Ground-state conditions on ⟨ZZ⟩ for the transverse-field Ising antiferromagnet on the bilayer Cairo pentagonal lattice, J = (1, 1, 1, 1), h = 2.5

Spins 1/2 with Pauli matrices X, Y, Z sit on the infinite bilayer Cairo pentagonal lattice. Its 2D cell has twelve sites (A1 to A4, B1 to B8), and B7(0,−1) is B7 shifted by (0,−1) cells. Each cell's 26 bonds form four symmetry classes:
class 1, J₁ = 1: A1–B1, A1–B2, A1–B3, A1–B7(0,−1), A2–B4, A2–B5(0,1), A2–B6, A2–B8(1,0), A3–B1(1,0), A3–B2, A3–B3(1,1), A3–B7, A4–B4, A4–B5(−1,0), A4–B6(0,−1), A4–B8 (in a layer, making separate nets)
class 2, J₂ = 1: B1–B7, B2–B3(1,0), B4–B5, B6–B8 (in a layer, making dimers)
class 3, J₃ = 1: A1–A4, A2–A3 (rungs, making dimers)
class 4, J₄ = 1: B1–B8, B2–B4, B3–B5(−1,0), B6–B7 (rungs, making dimers)
H = Σ J ZᵢZⱼ − h Σ Xᵢ counts each bond once, with h = 2.5. Bound z₄, the mean of ⟨ZZ⟩ over the class-4 bonds, from both sides, for every periodic state that has the least energy per site, e.

Bounds and ranges are rounded outwards (lower ends down, upper ends up). Widths and percentages come from the printed numbers.

Let z₁, z₂, z₃, z₄ be the means of ⟨ZZ⟩ over each class and x(A), x(B) those of ⟨X⟩ over each letter's sites. Then e = (4/3)z₁ + (1/3)z₂ + (1/6)z₃ + (1/3)z₄ − (5/6)x(A) − (5/3)x(B). A ground state is stationary, ⟨[H, O]⟩ = 0 for any local O. It is also stable, ⟨P†[H, P]⟩ ≥ 0, as no local operator P can lower its energy (Bratteli–Kishimoto–Robinson). Both conditions are linear in the state, so they survive averaging over symmetries.

Call B1 site 0 and its neighbours A1, A3(−1,0), B7, B8 sites 1 to 4. Then
  [H, Z₀]/2i = 2.5 Y₀
  [H, Y₀]/2i = −2.5 Z₀ − X₀Z₁ − X₀Z₂ − X₀Z₃ − X₀Z₄
For P = aZ₀ + ibY₀, stability reads a²(2.5 x(B)) + 2ab(2.5) + b²(2.5 x(B) − 2z₁ − z₂ − z₄) ≥ 0 for all real a and b. So x(B) > 0 and, since |⟨ZZ⟩| ≤ 1, the determinant gives 2.5 x(B)² + 4x(B) ≥ 2.5. That alone proves x(B) ≥ 0.480.
Stationarity of Y₀Z₁, with equivalent strings merged, is
  −x(B) + 2.5 ⟨Y₀Y₁⟩ − 2.5 z₁ − ⟨X₀Z₁Z₂⟩ − ⟨X₀Z₁Z₃⟩ − ⟨X₀Z₁Z₄⟩ = 0.

Any state bounds e from above. These repeat a unit along the given cell vectors, perhaps with commuting or disjoint gates on top, so that interval arithmetic can evaluate them on the infinite lattice.
optimized unit | repeated by | e ≤
24 unentangled spins | (1,1) (1,−1) | −2.6150
twelve spins with 26 commuting gates exp(−iθSᶻSᶻ), one a bond, in local axes | (1,0) (0,1) | −2.6968
two 12-site clusters | (1,1) (1,−1) | −2.6842
two 12-site clusters joined by six 4-site gates | (1,1) (1,−1) | −2.7281

The matrix ⟨P†Q⟩ over any list of operators is positive semidefinite in every state. A ground state averaged over symmetries keeps its energy, so entries can be equated under translations and 16 point operations, and many vanish or coincide by spin symmetries and time reversal. Optimizing over the remaining entries, or moments, is a semidefinite program, whose dual certificate is verified in interval arithmetic. Lists are centred on A1 and B1, with 1 included, and reach is the sum of an operator's sites' distances from the centre, in bonds. This positivity uses X, Y, Z to reach 2 (54+48); H's own bond strings to reach 3 (21+18); other Pauli strings on bonds to reach 1 (40+32). Stability uses X, Y, Z to reach 2 (54+48); bond strings to reach 1 (45+36). The equations come from those short products O of two listed operators whose commutator needs no new moment. Each row minimizes and maximizes z₄, and also e where no trial energy is assumed.
row | constraints | moments | equations | z₄ | width, of the possible 2 | e | seconds for z₄
1 | positivity, and e at most the unentangled state's | 479 | 0 | −0.816 to 0.164 | 49% | ≥ −2.7821 | 0.7
2 | positivity, and e at most the best trial state's | 479 | 0 | −0.659 to −0.085 | 29% | ≥ −2.7821 | 0.8
3 | positivity and stationarity, with no trial state | 479 | 14 | −1.000 to 1.000 | 100% | −2.7818 to 2.9378 | 0.6
4 | row 3, and stability for P on one site | 479 | 14 | −0.548 to −0.006 | 27% | −2.7818 to −2.5118 | 0.9
5 | row 3, and stability for sums of one-site operators | 613 | 50 | −0.525 to −0.170 | 18% | −2.7767 to −2.6400 | 1
6 | row 5, with bond strings in those sums | 1482 | 227 | −0.462 to −0.224 | 12% | −2.7745 to −2.7032 | 9
7 | row 6 without stationarity | 1482 | 0 | −0.496 to −0.178 | 16% | −2.7820 to −2.6918 | 5
8 | row 6, and e at most the best trial state's | 1482 | 227 | −0.462 to −0.224 | 12% | ≥ −2.7745 | 7
9 | row 8 with longer lists | 3440 | 282 | −0.400 to −0.251 | 7.5% | ≥ −2.7650 | 80

Row 9 takes H's own bond strings to reach 4 (25+21); products of spins two steps apart to reach 2 (198+153); three-spin products to reach 2 (270+162) for positivity. The trial energy alone (row 2) leaves a window of 0.574, stability and stationarity alone (row 6) leave 0.238, and together (row 8) they leave 0.238. With no wavefunction at all, the conditions prove e ≤ −2.7032, which beats the unentangled state but not the best one.

The rows' certificates aren't printed. Row 9 gives the best lower bound on e, and a trial state the best upper one. So −2.7650 ≤ e ≤ −2.7281, which is 0.1131 to 0.1500 below the unentangled state's −2.6150. Diagonalizing 12 sites with periods (1,0) (0,1) gives an uncertified −2.7181, which the upper bound rules out for the infinite lattice.
The result is −0.400 ≤ z₄ ≤ −0.251, from row 9. The unentangled state has −0.410, which is ruled out, and the best trial state has −0.266. Row 8 also bounds other symmetry-averaged means:
mean | proved range
z₁ | −0.368 to −0.197
z₂ | −0.459 to −0.011
z₃ | −0.503 to −0.225
ZZ on A1–B4 (2 steps apart) | 0.085 to 0.324
ZZ on A1–B7 (2 steps apart) | −0.195 to 0.305
ZZ on A1–B5 (3 steps apart) | −0.309 to 0.211

At other fields, row 6 needs no trial state to give:
h | z₄ | e | width of e's range, relative to its lower end
1 | −0.913 to 0.122 | −1.9206 to −1.2817 | 33%
1.5 | −0.803 to −0.194 | −2.1157 to −1.7643 | 17%
2 | −0.649 to −0.246 | −2.4012 to −2.2329 | 7.0%
3 | −0.292 to −0.191 | −3.2083 to −3.1774 | 0.96%
3.5 | −0.200 to −0.162 | −3.6701 to −3.6568 | 0.36%
4.5 | −0.131 to −0.122 | −4.6266 to −4.6234 | 0.069%